Free energy of the four-state Potts model with couplings of both signs on the martini lattice with two types of bond

The infinite martini lattice has sites A, B, C and D in each cell (x,y). With a bare letter meaning cell 0, the bonds of type 1 are the translates of A–B, A–C, A–D(0,−1), B–C and B–D(−1,0); those of type 2 are the translates of C–D. Each site has one of the colours a, b, c, d, and δᵢⱼ is 1 for equal colours and 0 otherwise. The Boltzmann weight has a factor (1/3)^δᵢⱼ for each bond of type 1 and 8^δᵢⱼ for each bond of type 2. Z sums these weights on a box of N sites with free boundaries. Bound p = lim (ln Z)/N, which is −βf per site.

Bounds are rounded outwards (lower ones down, upper ones up). Gaps and percentages come from the printed numbers.

The best product state found is uniform. By Gibbs–Bogoliubov, p is at least any state's entropy plus its mean log weight, here ln 4 + (5/16) ln(1/3) + (1/16) ln 8, so p ≥ 1.1729.

Order the sites by y, then x, then letter, and write the weight as a product of one factor W per site, which depends on that site and on a few earlier ones, its shield. Summing over the last site turns its W into a number R(shield), and so on backwards, so each site multiplies Z by between min R and max R. Moving a positive factor from some sites in one W to their translates in another leaves p unchanged, and can make R more even. Each site is numbered 0, and its shield 1, 2, … is the first k of its list, but always includes those before the semicolon, with which it interacts.
A: D(0,−1); D(−1,0), D(1,−1), D(2,−1), D(3,−1), D(−2,0), D(4,−1)
B: A, D(−1,0); D(1,−1), D(2,−1), D(3,−1), D(−2,0), D(4,−1)
C: B, A; D(1,−1), D(−1,0), D(2,−1), D(3,−1), D(−2,0)
D: C; D(1,−1), D(−1,0), D(2,−1), D(3,−1), D(−2,0), D(4,−1)
Shield states are listed up to permuting the colours.

With nothing moved, only the sites that interact with site 0 matter.
A: W = (1/3)^δ₀₁, and R = 1/3 + 3 = 10/3 always.
B: W = (1/3)^(δ₀₁ + δ₀₂), so R(aa) = 1/9 + 3 = 28/9, R(ab) = 2×1/3 + 2 = 8/3.
C: W = (1/3)^(δ₀₁ + δ₀₂), so R(aa) = 1/9 + 3 = 28/9, R(ab) = 2×1/3 + 2 = 8/3.
D: W = 8^δ₀₁, and R = 8 + 3 = 11 always.
Hence 10/3 × 8/3 × 8/3 × 11 ≤ e^(4p) ≤ 10/3 × 28/9 × 28/9 × 11, and 1.390 ≤ p ≤ 1.468.

At k = 1, move factors from 1,2 of C to 0,1 of B.
A: W = (1/3)^δ₀₁, and R = 1/3 + 3 = 10/3 always.
B: W = (1/3)^(δ₀₁ + δ₀₂) · (7/6)^δ₀₁, so R(aa) = 7/54 + 3 = 169/54, R(ab) = 7/18 + 1/3 + 2 = 49/18.
C: W = (1/3)^(δ₀₁ + δ₀₂) · (6/7)^δ₁₂, and R = 2/21 + 3×6/7 = 8/3 always.
D: W = 8^δ₀₁, and R = 8 + 3 = 11 always.
Hence 10/3 × 49/18 × 8/3 × 11 ≤ e^(4p) ≤ 10/3 × 169/54 × 8/3 × 11, and 1.396 ≤ p ≤ 1.431.

At k = 2, move factors from 1,2 of A to 2,0 of D; 1,2 of B to 0,2 of A and 1,2 of C to 0,1 of B.
A: W = (1/3)^δ₀₁ · (34/33)^δ₁₂ · (23/20)^δ₀₂, so R(aa) = 391/990 + 3×34/33 = 3451/990, R(ab) = 1/3 + 23/20 + 2 = 209/60.
B: W = (1/3)^(δ₀₁ + δ₀₂) · (20/23)^δ₁₂ · (7/6)^δ₀₁, so R(aa) = 70/621 + 3×20/23 = 1690/621, R(ab) = 7/18 + 1/3 + 2 = 49/18.
C: W = (1/3)^(δ₀₁ + δ₀₂) · (6/7)^δ₁₂, and R = 2/21 + 3×6/7 = 8/3 always.
D: W = 8^δ₀₁ · (33/34)^δ₀₂, so R(aa) = 132/17 + 3 = 183/17, R(ab) = 8 + 33/34 + 2 = 373/34.
Hence 209/60 × 1690/621 × 8/3 × 183/17 ≤ e^(4p) ≤ 3451/990 × 49/18 × 8/3 × 373/34, and 1.4015 ≤ p ≤ 1.4066.

At k = 3, move factors from 1,2 of A to 2,0 of D; 1,2 of B to 0,2 of A; 1,2 of C to 0,1 of B and 1,2 of D to 0,3 of C.
A: W = (1/3)^δ₀₁ · (35/34)^δ₁₂ · (23/20)^δ₀₂, so R(aaa) = R(aab) = 161/408 + 3×35/34 = 1421/408, R(aba) = R(abb) = R(abc) = 1/3 + 23/20 + 2 = 209/60.
B: W = (1/3)^(δ₀₁ + δ₀₂) · (20/23)^δ₁₂ · (7/6)^δ₀₁, so R(aaa) = R(aab) = 70/621 + 3×20/23 = 1690/621, R(aba) = R(abb) = R(abc) = 7/18 + 1/3 + 2 = 49/18.
C: W = (1/3)^(δ₀₁ + δ₀₂) · (6/7)^δ₁₂ · (53/54)^δ₀₃, so R(aaa) = 53/567 + 3×6/7 = 1511/567, R(aab) = 2/21 + 53/63 + 2×6/7 = 167/63, R(aba) = R(abb) = 53/162 + 1/3 + 2 = 431/162, R(abc) = 2×1/3 + 53/54 + 1 = 143/54.
D: W = 8^δ₀₁ · (34/35)^δ₀₂ · (54/53)^δ₁₂, so R(aaa) = R(aab) = 7.918 + 3×1.019 = 10.975, R(aba) = R(abb) = R(abc) = 8.000 + 0.971 + 2 = 10.971.
Hence, rounding outwards, 1421/408 × 1690/621 × 143/54 × 10.971 ≤ e^(4p) ≤ 209/60 × 49/18 × 1511/567 × 10.975, and 1.4045 ≤ p ≤ 1.4064.

Next, arbitrary moved factors are optimized for each side separately, the lower one by a local search. The upper bound is then the Markov entropy decomposition, which replaces the entropy per site by that of a site given its shield. Gaps are relative to Δ = p − 1.1729, the gain over uniformly random states, which is 0.232 at the midpoint of the best bounds.
k | shield states | p ≥ | p ≤ | gap/Δ | time
1 | 6 | 1.396 | 1.431 | 15% | 0.06 s
2 | 8 | 1.4017 | 1.4064 | 2.0% | 0.06 s
3 | 20 | 1.40509 | 1.40529 | 0.086% | 0.06 s
4 | 60 | 1.40513 | 1.40525 | 0.052% | 0.09 s
5 | 204 | 1.4052137 | 1.4052182 | 0.0019% | 0.1 s
6 | 748 | 1.4052147 | 1.4052173 | 0.0011% | 0.4 s
7 | 2,860 | 1.405216551 | 1.405216652 | 4.4×10⁻⁵% | 6 s

The Bethe approximation, 1.4113, lies 2.6% of Δ above the best upper bound. At k = 5, the upper bound is 1.468 with nothing moved, no better with one-site factors, 1.4052872 with pairs, 1.4052185 with triples and 1.4052182 with four-site factors, as with all factors.

The local distribution that attains the k = 7 upper bound has, uncertified, ⟨δᵢⱼ⟩ = 0.109 on type 1 and ⟨δᵢⱼ⟩ = 0.727 on type 2, against 0.250 and 0.250 in the product state. With the weight 8^(δᵢⱼ) changed to w^(δᵢⱼ), w = 4000/501 gives p ≤ 1.404853482 and w = 1002/125 gives p ≤ 1.405580020. As p is convex in ln w, with slope (1/4)⟨δᵢⱼ⟩ on type 2, chords to p ≥ 1.405216551 prove 0.72686 ≤ ⟨δᵢⱼ⟩ ≤ 0.72767, averaged over bonds of type 2.